The ground-state spin of spins 1 on a polyhedron of 2 triangles, 2 quadrilaterals and 4 pentagons

All 11 sites have spin s = 1. H = Σ J Sᵢ·Sⱼ over 17 bonds:
J = 1 on the path 1–2–…–11, 1–5, 1–10, 2–10, 3–8, 4–7, 6–11, 9–11
Without diagonalizing, which total spin from 0 to 11 has the least energy E(S)? M is the total Sᶻ.

Bounds are rounded outwards (lower ones down, upper ones up). Differences and the percentage come from the printed bounds.

Lieb–Mattis fails on the loop 1–2–10–1, with its 3 antiferromagnetic bonds. A best collinear state turns 2, 4, 6, 8, 10 down and frustrates 1–5, 2–10, 9–11, for an energy −17 + 2×3 = −11 and |M| = 1.

S(A) sums the spins on the sites A, and a ⊗ b → c gives the sizes of two spins and of their sum. In a coupled state Sᵢ acts as gᵢS(A) (projection theorem), with g = 1 at first. Joining A to B adds the energy K times the product S(A)·S(B), where K = Σ J gᵢgⱼ over the bonds between them:
  Align S(2,4,8) to 3: g = 1/3.
  Align S(5,10) to 2: g = 1/2.
  S₁ with S(5,10), 1 ⊗ 2 → 1: product (2 − 2 − 6)/2 = −3, K = 2×1×(1/2) = 1, energy −3; g scales by (2 − 3)/2 = −1/2 and 3/2.
  S₉ with S₁₁, 1 ⊗ 1 → 0: product (0 − 2 − 2)/2 = −2, K = 1, energy −2.
  S(1,5,10) with S₇, 1 ⊗ 1 → 2: product (6 − 2 − 2)/2 = 1, K = 0, energy 0; g scales by 1/2 and 1/2.
  S(2,4,8) with S₃, 3 ⊗ 1 → 2: product (6 − 12 − 2)/2 = −4, K = 3×1×(1/3) = 1, energy −4; g scales by (12 − 4)/6 = 4/3 and −1/3.
  S(2,3,4,8) with S₆, 2 ⊗ 1 → 3: product (12 − 6 − 2)/2 = 2, K = 0, energy 0; g scales by (6 + 2)/12 = 2/3 and 1/3.
  S(1,5,7,10) with S(2,3,4,6,8), 2 ⊗ 3 → 1: product (2 − 6 − 12)/2 = −8, K = 1×(−1/4)×(8/27) + 2×1×(8/27)×(3/8) + 1×(1/3)×(3/8) + 2×1×(8/27)×(1/2) + 1×(1/3)×(1/2) = 53/72, energy −53/9.
So min E ≤ −3 − 2 − 4 − 53/9 = −134/9, with S = 1 carried by S(1…8,10). A matrix-product state certifies E(0) ≤ −16.758. Any sector with a lower bound above that is out.

Split H − 4M into solvable pieces, whose minima add up to a lower bound. M′ is a piece's own M:
  0.5 S₁·S₅ − M′ is least at 1 ⊗ 1 → 1: 0.5×(−1) − 1×1 = −1.5; likewise S₂·S₃, S₆·S₁₁ and S₈·S₉
  0.5 S₃·S₈ − M′ is least at 1 ⊗ 1 → 1: 0.5×(−1) − 1×1 = −1.5; likewise S₅·S₆
  0.5 S₃·S(2,4) − M′ is least at 1 ⊗ 2 → 1: 0.5×(−3) − 1×1 = −2.5; likewise S₅·S(1,4), S₆·S(7,11) and S₈·S(7,9)
  0.5 S(1,2,10)² − 2M′ is least at spin 1: 0.5×2 − 2×1 = −1; likewise S(9,10,11)²
  0.5 S(3,7)·S(4,8) − M′ is least at 2 ⊗ 2 → 1: 0.5×(−5) − 1×1 = −3.5; likewise S(4,6)·S(5,7)
Bonds in several pieces get their full J: 2×0.5 = 1 on 1–5, 3–4, 3–8, 4–7 (and bonds equivalent by symmetry). The pieces' fields total 2 + 2×1 = 4 on 1, 2, 9, 11; 4×1 = 4 on 3…8; 2×2 = 4 on 10. Subtract the squares' s(s+1) terms, 6. The sum is −4×1.5 − 2×1.5 − 4×2.5 − 2×1 − 2×3.5 − 6 = −34, so at M = S, E(S) ≥ −34 + 4S. That reaches −16.758 at S ≈ 4.31, and excludes S ≥ 5.

A moment bound minimizes ⟨H⟩ requiring only ⟨O†O⟩ ≥ 0 for spin polynomials O of a given degree (at degree 3, scalars and vectors on connected sites), and that S² acts as S(S+1) in the moments used. Optimality adds two facts about a sector's lowest state: ⟨[H, Sᵢ·Sⱼ×Sₖ]⟩ = 0, and ⟨[O, [H, O]]⟩ ≥ 0 for O = Σ c Sᵢ·Sⱼ. Certified bounds on E(S) (costs are for S = 0), with a dash where one wasn't run:
S | multiplets | degree 1 (18 moments, <0.1 s) ≥ | degree 2 (436, 0.3 s) ≥ | + optimality (436, 0.5 s) ≥ | + degree 3 (2104, 5 s) ≥ | trial ≤
0 | 1585 | −23.875 | −17.511 | −17.395 | −17.028 | −16.758
1 | 4213 | −23.710 | −17.162 | −17.038 | −16.706 | −16.380
2 | 5500 | −23.008 | −16.316 | – | – | –
3 | 5313 | −21.835 | −14.932 | – | – | –
4 | 4125 | −20.187 | −12.952 | – | – | –
The spins not listed are already excluded.

Degree 1 removes none; degree 2 removes S = 2, 3 and 4; optimality removes none; degree 3 removes S = 1. E(0) is enclosed to 0.27 (1.6% of 16.758). So the ground state has S = 0, and not the collinear 1. The lowest level of another spin lies between −16.706 + 16.758 = 0.052 and −16.38 + 17.028 = 0.648 higher. In H − hM, no higher spin crosses before h = 0.052.

Uncertified, symmetrized ⟨Sᵢ·Sⱼ⟩ at S = 0 in the last relaxation (trial state in brackets), for one bond of each symmetry class: −0.87 (−0.82) on 1–2, −1.15 (−1.17) on 1–5, −0.63 (−0.61) on 1–10, −1.08 (−1.02) on 3–4, −1.23 (−1.24) on 3–8, −1.38 (−1.42) on 4–7.